Classical Heisenberg spins on the three-layer bcc(100) film, with J₁ and J₂″

The infinite three-layer bcc(100) film consists of the integer points (x, y, z) with x ≡ y ≡ z mod 2 and z = 0, 2 (type A) or 1 (type B), with metric R² = x² + y² + z². Each site has a classical unit vector S in three dimensions, and H = Σ J Sᵢ·Sⱼ, counting each pair once, with couplings labelled by symmetry class.

class | R² | example | pairs per site
1 | 3 | (0,0,0) to (1,1,1), A–B | 8/3
2″ | 4 | (0,0,0) to (0,0,2), A–A, Δz = ±2 | 1/3

Bound the ground-state energy per site, E₀, for (J₁, J₂″) = (5, 3), (−3, 2) and (2, 1).

The Luttinger–Tisza method relaxes |S| = 1 on every site to ⟨|S|²⟩ = 1 on average. The energy is then a quadratic form in Fourier modes, so E₀ ≥ min λ(k), where λ is the lowest eigenvalue of Λ = ½ Σ J e^(ik·r), summed over the separations r from one sublattice to another. Here k·r = ux + vy, and the sublattices are those of (0,0,0), (0,0,2) and (1,1,1). The nonzero upper entries are
Λ₁₂ = (1/2)J₂″
Λ₁₃ = Λ₂₃ = 2J₁ cos u cos v

Symmetric points of the zone, with some exact eigenvalues, are:
k₁ = (0°, 0°): −J₂″/2, and two more
k₂ = (90°, 0°): −J₂″/2, 0, J₂″/2
k₃ = (90°, 90°): −J₂″/2, 0, J₂″/2

For (5, 3), in terms of each class's mean C = ⟨Sᵢ·Sⱼ⟩, the energy per site is E = (40/3)C₁ + C₂″ ≥ −43/3. A squared sum of the spins a, b, c, … of a cluster is never negative, and averaging it over the cluster's symmetry images constrains these means. Brackets give the classes of its pairs.
On the triangle a (0,0,0), b (1,1,1), c (0,0,2) [ab, bc in class 1; ac in 2″], ⟨|a + 2b + c|²⟩ = 6 + 8C₁ + 2C₂″, so L₁ = 3 + 4C₁ + C₂″ ≥ 0. So E + 37/3 = L₁ + (28/3)(1 + C₁) ≥ 0.
In floating point, λ = −13.4120, −3/2, −3/2 at the symmetric points. The least found is −13.4120, at k₁. That is weaker than the bound so far. The eigenvector at (0°, 0°) would need |S|² = (0.71, 0.71, 1.58) on the sublattices.
Lyons and Kaplan fix ⟨|S|²⟩ on each type of site, so a shift of Λ’s diagonal that sums to zero costs unit spins nothing. Adding −23/6 on A and 23/3 on B lifts the least λ to −37/3, at k₁.
Collinear spins at azimuth k·r + φ on the site at r (one φ for each sublattice), with k = (0°, 0°), φ = (0°, 0°, 180°), all at polar angle 90° (as whenever none is given), have C = (−1, 1) and E = −37/3. So E₀ = −37/3. Relative to the size of the upper bound, the gaps were 16% (bonds) and 0 (squares).

For (−3, 2), E = −8C₁ + (2/3)C₂″ ≥ −26/3.
On the sites of L₁, ⟨|a − 2b + c|²⟩ = 6 − 8C₁ + 2C₂″, so L₂ = 3 − 4C₁ + C₂″ ≥ 0. So E + 22/3 = (2/3)L₂ + (16/3)(1 − C₁) ≥ 0.
Here λ = −8, −1, −1 at the symmetric points. The least found is −8, at k₁. That is weaker than the bound so far. The eigenvector at (0°, 0°) would need |S|² = (0.706, 0.706, 1.588) on the sublattices.
Adding −7/3 on A and 14/3 on B lifts the least λ to −22/3, at k₁.
Collinear spins with k = (0°, 0°), φ = (0°, 0°, 0°) have C = (1, 1) and E = −22/3. So E₀ = −22/3. The gaps were 18% (bonds) and 0 (squares).

For (2, 1), E = (16/3)C₁ + (1/3)C₂″ ≥ −17/3. Better, E + 5 = (1/3)L₁ + 4(1 + C₁) ≥ 0.
Here λ = −5.4124, −1/2, −1/2 at the symmetric points. The least found is −5.4124, at k₁. That is weaker than the bound so far. The eigenvector at (0°, 0°) would need |S|² = (0.717, 0.717, 1.566) on the sublattices.
Adding −3/2 on A and 3 on B lifts the least λ to −5, at k₁.
Collinear spins with k = (0°, 0°), φ = (0°, 0°, 180°) have C = (−1, 1) and E = −5. So E₀ = −5. The gaps were 13% (bonds) and 0 (squares).